Bottom of the lowest band, from local energies, in a face-centred cubic lattice with space group F4̄3m

A particle in the infinite continuum has H = −∇² + V, where

V = −8 C₁ + 2 C₂
C₁ = cos x cos y cos z
C₂ = sin 3x sin y sin z + cyclic

Lengths are in units of a/2π and energies of (2πħ/a)²/2m, for a cube of side a. Reciprocal vectors G = (h, j, l) have integer entries that are all even or all odd, and |G|² = h² + j² + l². Bound the least energy E₀, which is measured from V's mean. “+ cyclic” adds the two images, under x → y → z → x, of all the terms before it in its sum.

Bounds are rounded outwards (lower ones down, upper ones up). Percentages come from the printed numbers.

Term by term V ≥ −(8×1 + 2×3) = −14, and subdividing the cell proves V ≥ v = −8.01. To improve on E₀ ≥ −8.01, write H = (∇ + ∇S)†·(∇ + ∇S) + ε, with S real and periodic. Here ε = V + ∇²S − |∇S|² is the local energy of exp(−S). The first term is nonnegative and annihilates exp(−S), so min ε ≤ E₀ ≤ max ε (Barta).

Build S from C₁ and C₂. Each symmetrized wave C below has −∇²C = tC, so its coefficient in ∇Cᵢ·∇Cⱼ is that in CᵢCⱼ times (tᵢ + tⱼ − t)/2.

wave | t | size at most
C₁ | 3 | 1
C₂ | 11 | 3
C₃ = cos 2x + cos 2y + cos 2z | 4 | 3
C₄ = cos(2x + 2y) + cos(2x − 2y) + cyclic | 8 | 6
C₅ = cos 2x cos 2y cos 2z | 12 | 1
C₆ = sin 2x sin 2y sin 2z | 12 | 1
C₇ = cos 4x cos 2y + cos 4x cos 2z + cyclic | 20 | 6
C₈ = cos 4x cos 2y cos 2z + cyclic | 24 | 3
C₉ = sin 4x sin 2y sin 2z + cyclic | 24 | 3
C₁₀ = cos(4x + 4y) + cos(4x − 4y) + cyclic | 32 | 6
C₁₁ = cos 6x + cos 6y + cos 6z | 36 | 3
C₁₂ = cos 4x cos 4y cos 2z + cyclic | 36 | 3
C₁₃ = cos 6x cos 2y + cos 6x cos 2z + cyclic | 40 | 6
C₁₄ = cos 6x cos 2y cos 2z + cyclic | 44 | 3

C₁² = 1/8 + (1/8) C₃ + (1/16) C₄ + (1/8) C₅, so |∇C₁|² = 3/8 + (1/8) C₃ − (1/16) C₄ − (3/8) C₅
C₁C₂ = (3/8) C₆ + (1/8) C₉, so ∇C₁·∇C₂ = (3/8) C₆ − (5/8) C₉
C₂² = 3/8 − (1/4) C₃ + (3/16) C₄ − (3/4) C₅ − (1/4) C₇ + (1/2) C₈ + (1/8) C₁₀ − (1/8) C₁₁ − (1/4) C₁₂ + (1/8) C₁₃ − (1/8) C₁₄, so |∇C₂|² = 33/8 − (9/4) C₃ + (21/16) C₄ − (15/4) C₅ − (1/4) C₇ − (1/2) C₈ − (5/8) C₁₀ + (7/8) C₁₁ + (7/4) C₁₂ − (9/8) C₁₃ + (11/8) C₁₄

For S = s₁C₁ + s₂C₂, ε has mean −0.375 s₁² − 4.125 s₂², and its terms include C₁ times −8 − 3 s₁ and C₂ times 2 − 11 s₂.

The coefficients −8/3 and 2/11 would make ∇²S cancel V. Tuned for a term-by-term estimate, S = −0.83 C₁ + 0.18 C₂ gives
ε = −0.3919875 − 5.51 C₁ + 0.02 C₂ − 0.0132125 C₃ + 0.00053125 C₄ + 0.3798375 C₅ + 0.11205 C₆ + 0.0081 C₇ + 0.0162 C₈ − 0.18675 C₉ + 0.02025 C₁₀ − 0.02835 C₁₁ − 0.0567 C₁₂ + 0.03645 C₁₃ − 0.04455 C₁₄.
The waves add up to at most 7.492 in size, so E₀ ≥ −7.89.

Tuned for the true minimum, S = −1.6 C₁ + 0.11 C₂ gives
ε = −1.0099125 − 3.2 C₁ + 0.79 C₂ − 0.292775 C₃ + 0.14411875 C₄ + 1.005375 C₅ + 0.132 C₆ + 0.003025 C₇ + 0.00605 C₈ − 0.22 C₉ + 0.0075625 C₁₀ − 0.0105875 C₁₁ − 0.021175 C₁₂ + 0.0136125 C₁₃ − 0.0166375 C₁₄.
Subdivision proves −3.57 ≤ ε ≤ 3.3 everywhere.

Since min ε is concave in S, it can be maximized numerically, and then proved by subdivision. The listed waves join S in order of their terms' sizes in the last ε above. The shortfall is measured from the upper end of −2.746 ≤ E₀ ≤ −2.745, which Ritz's method and a Schur complement give in 784 fully symmetric functions (the ground state is positive, so it has that symmetry).

waves in S | rounded coefficients of C₁, C₂ | E₀ ≥ | relative shortfall | time
C₁ and C₂ | −1.6, 0.12 | −3.561 | 30% | 0.5 s
+ C₃, C₅ | −2.0, 0.12 | −3.142 | 14% | 0.5 s
+ C₄, C₆, C₉ | −2.1, 0.13 | −3.012 | 9.7% | 0.5 s
+ C₇, C₈, C₁₀, C₁₁, C₁₂, C₁₃, C₁₄ | −2.1, 0.13 | −2.929 | 6.7% | 0.7 s

Add one wave to C₁ and C₂ and optimize again, for six of the twelve others. C₃ with a rounded coefficient of −0.067 gives E₀ ≥ −3.409 (removing 19% of the shortfall), C₄ with 0.021 gives −3.380 (22%), C₅ with 0.076 gives −3.157 (50%) and C₁₃ with −0.0010 gives −3.461 (12%). C₆ and C₉ each remove little or nothing.

Second-order perturbation theory gives −8²×(1/8)/3 − 2²×(3/8)/11 ≈ −2.803, which is provably too low, by about 2.1% of |E₀|.